A lower bound from overlapping impurity models for a nine-site piece of the triangular lattice in the Hubbard model

The sites, with one orbital each, lie on a triangular grid:

 1   2   3   4
   5       6   7
         8   9

The 13 nearest-neighbour bonds are 1–2–3–4, 6–7, 8–9, 1–5, 2–5, 3–6, 4–6, 4–7, 6–8, 6–9 and 7–9. The Hamiltonian is H = −t Σ hᵢⱼ + U Σ nᵢ↑nᵢ↓, where hᵢⱼ = Σσ (c†ᵢσ cⱼσ + h.c.) hops along a bond. Here t = −1 and U = 1, so energies are in units of |t|.

We bound E₀, the lowest energy of this finite lattice model with 11 electrons, by writing H as small impurity models plus free electrons.

Bounds are rounded outwards (lower ones down, upper ones up). Gaps and their percentages come from the printed numbers.

The one-electron levels are −2, −1.552, −1.361, −1, −0.687, 0.198, 1, 2.137 and 3.265, so 11 free electrons leave an open shell, with one in the orbital at 0.198. The best determinant found gives −9.696 and a Lanczos vector of spin 1/2 over 10,584 determinants gives E₀ ≤ −9.797. The difference, 0.101, serves as the correlation energy.

Let P be the spin-summed density matrix of free electrons at a temperature τ. For τ = 0.2, the best of seven tried for single sites, the chemical potential is 0.20 and the occupations, each rounded from its full value, are over 1.99 (×3), 1.99, 1.98, 0.99, 0.04 and under 0.01 (×2). In P, site i is tied to just one other orbital, its bath fᵢ ∝ Σ Pᵢⱼcⱼ over j ≠ i. Since n↑n↓ = 0.5(n − 1)² + 0.5(n − 1), we take from H, for each site, the two-orbital piece 0.5(nᵢ − 1)² − vΣσ(c†ᵢσfᵢσ + h.c.) + a(nᵢ − 1) + b(Σσ f†ᵢσfᵢσ − 1), with fᵢ normalized. What remains has no interaction, and the lowest energies of all the parts add up to a lower bound, although the fᵢ overlap. A piece's lowest energy is taken over all electron numbers. Below, fᵢ is row i of 100P, rounded and without its smallest entries, for the first of the equivalent sites; v, a and b are tuned; and the slack is the piece's mean in the symmetry-averaged trial state less its bound.

sites | fᵢ ∝ | v | a | b | energy ≥ | slack
1, 5 | −69c₅ − 58c₂ + 13c₄ − 9c₉ + 7c₆ + 4c₃ − 4c₇ | 0.44 | −0.71 | −0.26 | −0.7283 | 0.020
2 | −58c₁ − 58c₅ − 43c₃ + 14c₇ + 10c₉ − 6c₄ − 5c₆ | 0.44 | −0.27 | 0.09 | −0.7054 | 0.028
3 | −60c₄ − 43c₂ − 39c₆ + 28c₉ + 9c₈ + 6c₇ + 4c₁ + 4c₅ | 0.25 | −0.31 | −0.19 | −0.3141 | 0.070
4 | −60c₃ − 46c₇ − 41c₆ + 31c₈ + 13c₁ + 13c₅ + 12c₉ − 6c₂ | 0.4 | −0.32 | −0.05 | −0.6118 | 0.032
6 | −45c₉ − 41c₄ − 41c₈ − 39c₃ − 39c₇ + 7c₁ + 7c₅ − 5c₂ | 0.54 | −0.81 | −0.24 | −0.9508 | 0.023
7 | −46c₄ − 39c₆ − 39c₉ + 14c₂ + 6c₃ − 4c₁ − 4c₅ + 3c₈ | 0.14 | −0.44 | −0.08 | −0.1666 | 0.077
8 | −67c₉ − 41c₆ + 31c₄ + 9c₃ + 3c₇ | 0.26 | −0.41 | −0.19 | −0.3453 | 0.068
9 | −67c₈ − 45c₆ − 39c₇ + 28c₃ + 12c₄ + 10c₂ − 9c₁ − 9c₅ | 0.7 | −0.33 | 0.09 | −1.2155 | 0.013

The 9 pieces add up to at least −5.7661. H's one-body matrix less theirs has eigenvalues e = −0.9100, −0.3490, −0.0578, 0.5167, 0.5196, 0.5208, 0.5281, 1.7404 and 2.8912, and the remainder is Σ e(n − 1) over those orbitals, plus (U/2)(11 − 9) = 1. With 11 electrons Σ e(n − 1) is at least −5.441, so E₀ ≥ 1 − 5.441 − 5.7661 = −10.2071. The 9 pieces' slacks add up to 0.351, which is 86% of the 0.4101 between this and the upper bound.

With P unrounded, τ sets how far the baths reach. A piece can also be a bond with its baths (orthogonalized to it and each other), any one-body terms and tuned shares of U. Each bound is found and verified in about 0.1 s for sites and 1.8 s for bonds, and gaps are shares of the correlation energy.

τ | neighbours' share of Σ Pᵢⱼ², i ≠ j | E₀ ≥ from 9 sites | gap | E₀ ≥ from 13 bonds | gap
0.1 | 91% | −10.205 | 404% | −9.912 | 114%
0.2 | 92% | −10.203 | 402% | −9.910 | 112%
0.3 | 93% | −10.214 | 413% | −9.906 | 108%
0.5 | 96% | −10.286 | 484% | −9.905 | 107%
0.7 | 98% | −10.331 | 529% | −9.917 | 119%
1 | 99% | −10.353 | 550% | −9.934 | 136%
2 | 99.9% | −10.397 | 594% | −9.954 | 155%

Without baths, the bounds and gaps are −11.003 (1194%) for sites, −10.629 (824%) for bonds, −10.311 (509%) for triples and −10.051 (251%) for connected sets of four. At best, −9.905 ≤ E₀ ≤ −9.797. At other U, the best of those temperatures give:

U | best determinant | E₀ ≤ | τ | E₀ ≥ from sites | gap | τ | E₀ ≥ from bonds | gap
0.5 | −11.3462 | −11.3718 | 0.2 | −11.5929 | 864% | 0.2 | −11.4121 | 157%
2 | −6.423 | −6.805 | 0.3 | −7.565 | 199% | 0.7 | −7.060 | 67%
4 | −0.227 | −1.359 | 0.5 | −2.820 | 129% | 1 | −1.865 | 45%
8 | 10.100 | 8.208 | 0.7 | 5.897 | 122% | 2 | 7.348 | 45%